A ground-state bootstrap for a spin-½ chain with XX, XZ and YY terms

Each site n ∈ ℤ has a spin ½, with Pauli matrices Xₙ, Yₙ, Zₙ, and

H = Σₙ [−XₙXₙ₊₁ − 0.5 (XₙZₙ₊₁ + YₙYₙ₊₁)].

Without a trial state, bound ⟨XₙXₙ₊₁⟩ and the energy per site, e, in every translation-invariant ground state.

Bounds are rounded outwards (lower ones down, upper ones up). Widths and percentages come from the printed bounds.

A ground state is stationary and no local operator A can lower its energy, so ⟨[H, A]⟩ = 0 and ⟨A†[H, A]⟩ ≥ 0. Here

[H, Xₙ] = 2i(−0.5Xₙ₋₁Yₙ + 0.5Yₙ₋₁Zₙ + 0.5ZₙYₙ₊₁),
[H, Yₙ] = 2i(0.5Xₙ₋₁Xₙ − Xₙ₋₁Zₙ − ZₙXₙ₊₁ − 0.5ZₙZₙ₊₁),
[H, Zₙ] = 2i(Xₙ₋₁Yₙ − 0.5Yₙ₋₁Xₙ − 0.5XₙYₙ₊₁ + YₙXₙ₊₁ + 0.5YₙZₙ₊₁).

A semidefinite program over locally translation-invariant density matrices on three spins gives only ⟨XₙXₙ₊₁⟩ ≥ −1. Each line adds one equation, or the real part of one inequality, rescaled and with its strings translated to the origin. It was picked for its gain and brevity, from up to 12 violated ones tried at that step. Its value at the previous optimum and the program's new bound follow. Any last steps that gained almost nothing are left out.
- A = Y₁ + iZ₁X₂: ⟨4X₁X₂ + X₁Z₂ + Y₁Y₂ − 2X₁X₃⟩ ≥ 2 (was −6.00), and now ⟨XₙXₙ₊₁⟩ ≥ −0.050.
- A = 2X₁ − iY₁Z₂ − 2iZ₁Y₂: ⟨16X₁X₂ + 11X₁Z₂ + 18Y₁Y₂ − 4Z₁Z₂ + 16X₁X₃ + 8X₁Z₃ − 8Y₁Y₃⟩ ≥ 8 (was −13.47), and now ⟨XₙXₙ₊₁⟩ ≥ 0.097.
- A = Y₁: ⟨X₁X₂ − 2X₁Z₂ − 2Z₁X₂ − Z₁Z₂⟩ = 0 (was −0.70), and now ⟨XₙXₙ₊₁⟩ ≥ 0.117.
- A = 2Y₁ + iX₁Z₂ + iZ₁Z₂: ⟨23X₁X₂ + 10X₁Z₂ − 4Y₁Y₂ + 2Z₁X₂ − Z₁Z₂ − 4X₁Z₃⟩ ≥ 4 (was −0.18), and now ⟨XₙXₙ₊₁⟩ ≥ 0.144.

Starting afresh from ⟨XₙXₙ₊₁⟩ ≤ 1:
- A = Y₁: ⟨X₁X₂ − 2X₁Z₂ − 2Z₁X₂ − Z₁Z₂⟩ = 0 (was 1.00), and now ⟨XₙXₙ₊₁⟩ ≤ 0.949.
- A = 2X₁ + 2X₂ − iZ₁Y₂: ⟨9X₁Z₂ + 18Y₁Y₂ − 8Z₁Z₂ − 4Y₁Y₃⟩ ≥ 4 (was 0.05), and now ⟨XₙXₙ₊₁⟩ ≤ 0.940.

Starting afresh from e ≤ 1.150:
- A = Y₁ + iZ₁X₂: ⟨4X₁X₂ + X₁Z₂ + Y₁Y₂ − 2X₁X₃⟩ ≥ 2 (was −5.68), and now e ≤ 0.001.
- A = X₂ − 2iY₁Z₂ − 2iZ₁Y₂: ⟨28X₁X₂ + 17X₁Z₂ + 18Y₁Y₂ − 4Z₁X₂ − 8Z₁Z₂ + 32X₁X₃ + 8X₁Z₃ − 4Y₁Y₃⟩ ≥ 4 (was −33.04), and now e ≤ −0.327.
- A = X₁X₂ + Y₁Y₂ − Z₁Z₂: ⟨4X₁X₂ + 3X₁Z₂ + 2Y₁Y₂ + Z₁X₂ + 4X₁X₃ + 2Y₁Y₃⟩ ≥ 0 (was −2.22), and now e ≤ −0.355.

The state may be averaged over complex conjugation and over the Pauli strings that commute with H, which settles many equations. With the remaining ones that fit the window (for single strings A within it), and the inequalities of all A on k adjacent spins, the bounds are as follows. Widths are those of e, relative to the estimate |e| ≈ 1.13316 from the trial state below.

spins | k | equations | ⟨XₙXₙ₊₁⟩ | e | width / |e| | time
3 | 2 | 1 | 0.218 to 0.925 | −1.195 to −0.539 | 58% | 0.06 s
4 | 3 | 14 | 0.395 to 0.882 | −1.195 to −0.772 | 37% | 0.2 s
5 | 3 | 40 | 0.459 to 0.873 | −1.150 to −0.817 | 29% | 0.4 s
6 | 3 | 200 | 0.503 to 0.872 | −1.150 to −0.859 | 26% | 8 s

A matrix-product state of bond dimension 16 has ⟨XₙXₙ₊₁⟩ = 0.8668 and proves e ≤ −1.13316. On six spins:

conditions | ⟨XₙXₙ₊₁⟩
equations only | −0.929 to 0.902
equations, k = 1 | −0.151 to 0.902
equations, k = 2 | 0.293 to 0.902
equations, k = 3 | 0.503 to 0.872
e ≤ −1.13316 only | 0.729 to 0.926
equations, k = 3, e ≤ −1.13316 | 0.816 to 0.872

The interval from commutators, of width 0.369, is 1.9 times wider than the one from the trial energy, of width 0.197. On six spins positivity alone gives e ≥ −1.150, and commutators add nothing to these digits. Without a trial state, the best bounds are 0.503 ≤ ⟨XₙXₙ₊₁⟩ ≤ 0.872 and −1.150 ≤ e ≤ −0.859. They come from the first table's row for six spins. The programs' certificates are not printed.